Casimir inequalities for the spin-(1, ½, 1) Heisenberg three-leg ladder

Each cell n ∈ ℤ has spins aₙ, bₙ and cₙ of lengths 1, ½ and 1 (ħ = 1), and

H = Σₙ [aₙ·aₙ₊₁ + bₙ·bₙ₊₁ + cₙ·cₙ₊₁ + aₙ·bₙ + bₙ·cₙ].

Bound the ground-state energy per cell, e, in exact rationals by adding angular momenta.

Bounds and percentage ranges are rounded outwards (lower ends down, upper ends up), but a fraction's decimal after ≈ is rounded to the nearest. The gap and percentages come from the printed bounds.

Averaged over n, let x = ⟨aₙ·aₙ₊₁ + cₙ·cₙ₊₁⟩/2, y = ⟨bₙ·bₙ₊₁⟩ and z = ⟨aₙ·bₙ + bₙ·cₙ⟩/2, so that e = 2x + y + 2z. A block here is two groups of spins, with one coupling inside each and one between them. The pairs in a group of total length A add up to [A(A + 1) − Σs(s + 1)]/2, and groups of lengths A ≥ B have a scalar product in [−B(A + 1), AB]. A block's lowest level, averaged over its images under the lattice's symmetries, is a linear inequality on the means, and a linear program combines these.

Single bonds give x ≥ −2, y ≥ −3/4 and z ≥ −1, so e ≥ −4 − 3/4 − 2 = −27/4 = −6.75.

Blocks of three spins:
- a₂·(a₁ + a₃) ≥ −1×(2 + 1), so x ≥ −3/2 (the last optimum had −2).
- b₁·(c₁ + b₂) ≥ −½×(3/2 + 1), so y + z ≥ −5/4 (was −7/4).
- b₁·(a₁ + c₁) ≥ −½×(2 + 1), so z ≥ −3/4 (was −1).
Then e = 2x + (y + z) + z ≥ −3 − 5/4 − 3/4 = −5. An optimal point is x = −3/2, y = −1/2, z = −3/4.

Blocks of four spins:
- a₂·(a₁ + b₂ + a₃) ≥ −1×(5/2 + 1), so 2x + z ≥ −7/2 (was −15/4).
- b₁·(a₁ + c₁ + b₂) ≥ −½×(5/2 + 1), so y + 2z ≥ −7/4 (was −2).
- b₂·(b₁ + a₂ + b₃) ≥ −½×(2 + 1), so 2y + z ≥ −3/2 (was −7/4).
Then e = (2x + z) + (1/3)(y + 2z) + (1/3)(2y + z) ≥ −7/2 − 7/12 − 1/2 = −55/12 ≈ −4.5833. An optimal point is x = −17/12, y = −5/12, z = −2/3.

Blocks of five spins:
- b₂·(b₁ + a₂ + c₂ + b₃) ≥ −½×(3 + 1), so y + z ≥ −1 (was −13/12).
Then e = (2x + z) + (y + z) ≥ −7/2 − 1 = −9/2 = −4.5. An optimal point is x = −3/2, y = −1/2, z = −1/2. Such blocks of six gain nothing in x, y and z alone.

All two-group blocks of up to six among seven consecutive spins (ordered a₁, b₁, c₁, a₂, …), with 10 unknowns, stay at −9/2.

From above, take products of blocks in which two groups at full length are coupled to their least total spin. The projection theorem gives the moments, and a bond between blocks has their product. Periods of 1, 2 and 3 cells were searched.
- Single spins, repeated every two cells: point a₁, c₁, b₂ up and b₁, a₂, c₂ down. Then x = −1, y = −1/4 and z = −1/2, so e ≤ −13/4 = −3.25.
- Pairs: nothing lower was found.
- Up to five spins, repeated every two cells: couple b₁ + a₂ + c₂ (spin 5/2) with b₂ to total spin 2, pointing down, so that, for example, ⟨b₁·b₂⟩ = −7/20, ⟨a₂·b₂⟩ = −7/10, ⟨bᶻ₁⟩ = −7/15, ⟨aᶻ₂⟩ = −14/15 and ⟨bᶻ₂⟩ = 1/3; point a₁, c₁ up. Then x = −14/15, y = (−7/20 − 7/45)/2 = −91/360 and z = (−2×7/15 − 2×7/10)/4 = −7/12, so e ≤ −1183/360 ≈ −3.2861.

Numerically, locally translation-invariant density matrices on 8 spins certify e ≥ −4.400 (1 s for the best cluster tried), and a matrix-product state of bond dimension 32 certifies e ≤ −4.135 (2 s). The gap between the rational bounds −9/2 and −1183/360 is 1.21, about 29% of |e| ≈ 4.135. By the numerical bounds, the rational lower bound's own error is 8 to 31% of that gap.

The matrix-product state has x = −1.2956, y = −0.2967 and z = −0.6236 (uncertified). Its excess over −9/2, which includes its own error, is the sum of each inequality's slack times its multiplier:

inequality | slack | multiplier | product
2x + z ≥ −7/2 | 0.2852 | 1 | 0.2852
y + z ≥ −1 | 0.0797 | 1 | 0.0797

These products, from the rounded means, add up to 0.3649.

With coupling J on the z bonds, e = 2x + y + 2Jz. Other blocks then matter too:
- b₂·(b₁ + b₃) ≥ −½×(1 + 1), so y ≥ −1/2.

J | optimal x, y, z | e ≥
0 to 1 | −3/2, −1/2, −1/2 | −7/2 − J
1 to 4 | −11/8, −1/4, −3/4 | −3 − (3/2)J